Casimir inequalities for the spin-1 Heisenberg isosceles triangular tube

Each cell n ∈ ℤ has spins aₙ, bₙ and cₙ of length 1 (ħ = 1), and

H = Σₙ [4 (aₙ·aₙ₊₁ + bₙ·bₙ₊₁ + cₙ·cₙ₊₁) + 2 (aₙ·bₙ + bₙ·cₙ) + aₙ·cₙ].

Bound the ground-state energy per cell, e, in exact rationals by adding angular momenta.

Bounds are rounded outwards (lower ones down, upper ones up). The gap and percentages come from the printed bounds, and the one after “at most” is rounded up.

Averaged over n, let x = ⟨aₙ·aₙ₊₁ + cₙ·cₙ₊₁⟩/2, y = ⟨bₙ·bₙ₊₁⟩, z = ⟨aₙ·bₙ + bₙ·cₙ⟩/2 and u = ⟨aₙ·cₙ⟩, so that e = 8x + 4y + 4z + u. A block here is two groups of spins, with one coupling inside each and one between them. The pairs in a group of total length A add up to [A(A + 1) − Σs(s + 1)]/2, and groups of lengths A ≥ B have a scalar product in [−B(A + 1), AB]. A block's lowest level, averaged over its images under the lattice's symmetries, is a linear inequality on the means, and a linear program combines these.

Single bonds give x ≥ −2, y ≥ −2, z ≥ −2 and u ≥ −2, so e ≥ −16 − 8 − 8 − 2 = −34.

Blocks of three spins:
- a₂·(a₁ + a₃) ≥ −1×(2 + 1), so x ≥ −3/2 (the last optimum had −2).
- b₂·(b₁ + b₃) ≥ −1×(2 + 1), so y ≥ −3/2 (was −2).
- With a₁ + c₁ of length 0, 1 or 2, 2 b₁·(a₁ + c₁) + a₁·c₁ is at least 0 − 2 = −2, −4 − 1 = −5 or −6 + 1 = −5, so 4z + u ≥ −5 (was −10).
Then e = 8x + 4y + (4z + u) ≥ −12 − 6 − 5 = −23. An optimal point is x = −3/2, y = −3/2, z = −1, u = −1. Such blocks of four, five or six gain nothing in x, y, z and u alone.

Bring in the uncoupled p = ⟨aₙ·bₙ₊₁ + bₙ·aₙ₊₁ + bₙ·cₙ₊₁ + cₙ·bₙ₊₁⟩/4 and q = ⟨bₙ·bₙ₊₂⟩, which must cancel in the end:
- With b₁ + a₂ + c₂ + b₃ of length 0, 1, 2, 3 or 4, 4 b₂·(b₁ + a₂ + c₂ + b₃) + b₁·a₂ + b₁·c₂ + b₁·b₃ + a₂·c₂ + a₂·b₃ + c₂·b₃ is at least −4, −11, −13, −14 or −14, so 8y + 8z + u + 4p + q ≥ −14.
- With a₁ + c₁ of length 0, 1 or 2, −2 b₂·(a₁ + c₁) + a₁·c₁ is at least 0 − 2 = −2, −2 − 1 = −3 or −4 + 1 = −3, so u − 4p ≥ −3.
- b₁·b₃ ≤ 1×1, so q ≤ 1.
Then e = 8x + (1/2)(8y + 8z + u + 4p + q) + (1/2)(u − 4p) − (1/2)q ≥ −12 − 7 − 3/2 − 1/2 = −21. An optimal point is x = −3/2, y = −3/2, z = −1/2, u = −1, p = 1/2, q = 1.

All two-group blocks of up to six among seven consecutive spins (ordered a₁, b₁, c₁, a₂, …), with 10 unknowns, stay at −21. The uncoupled p and q were picked with hindsight, by trying subsets of the means in this program's certificate.

From above, take products of blocks in which two groups at full length are coupled to their least total spin. The projection theorem gives the moments, and a bond between blocks has their product. Periods of 1, 2 and 3 cells were searched.
- Single spins, repeated every two cells: point a₁, c₁, b₂ up and b₁, a₂, c₂ down. Then x = −1, y = −1, z = −1 and u = 1, so e ≤ −15.
- Pairs: nothing lower was found.
- Up to four spins: nothing lower was found.

Numerically, weighted clusters of 8 spins certify e ≥ −21.448 (0.1 s for the best cluster tried), and a matrix-product state of bond dimension 32 certifies e ≤ −19.029 (1 s). The gap between the rational bounds −21 and −15 is 6.00, about 32% of |e| ≈ 19.029. By the numerical bounds, the rational lower bound's own error is at most 33% of that gap.

The matrix-product state has x = −1.3358, y = −1.2655, z = −0.9455, u = 0.5005, p = 0.7837 and q = 0.8330 (uncertified). Its excess over −21, which includes its own error, is the sum of each inequality's slack times its multiplier:

inequality | slack | multiplier | product
x ≥ −3/2 | 0.1642 | 8 | 1.3136
8y + 8z + u + 4p + q ≥ −14 | 0.7803 | 1/2 | 0.3902
u − 4p ≥ −3 | 0.3657 | 1/2 | 0.1829
q ≤ 1 | 0.1670 | 1/2 | 0.0835

These products, from the rounded means, add up to 1.9702.

With coupling J on the u bonds, e = 8x + 4y + 4z + Ju. Keep to coupled pairs. Other blocks then matter too:
- a₂·(a₁ + b₂ + a₃) ≥ −1×(3 + 1), so 2x + z ≥ −4.
- b₂·(b₁ + a₂ + b₃) ≥ −1×(3 + 1), so 2y + z ≥ −4.
- With a₁ + c₁ of length 0, 1 or 2, b₁·(a₁ + c₁) + 2 a₁·c₁ is at least 0 − 4 = −4, −2 − 2 = −4 or −3 + 2 = −1, so z + u ≥ −2.
- a₂·(a₁ + c₂ + a₃) ≥ −1×(3 + 1), so 2x + u ≥ −4.

J | optimal x, y, z, u | e ≥
0 to 8 | −3/2, −3/2, −1, −1 | −22 − J
8 to 16 | −1, −3/2, 0, −2 | −14 − 2J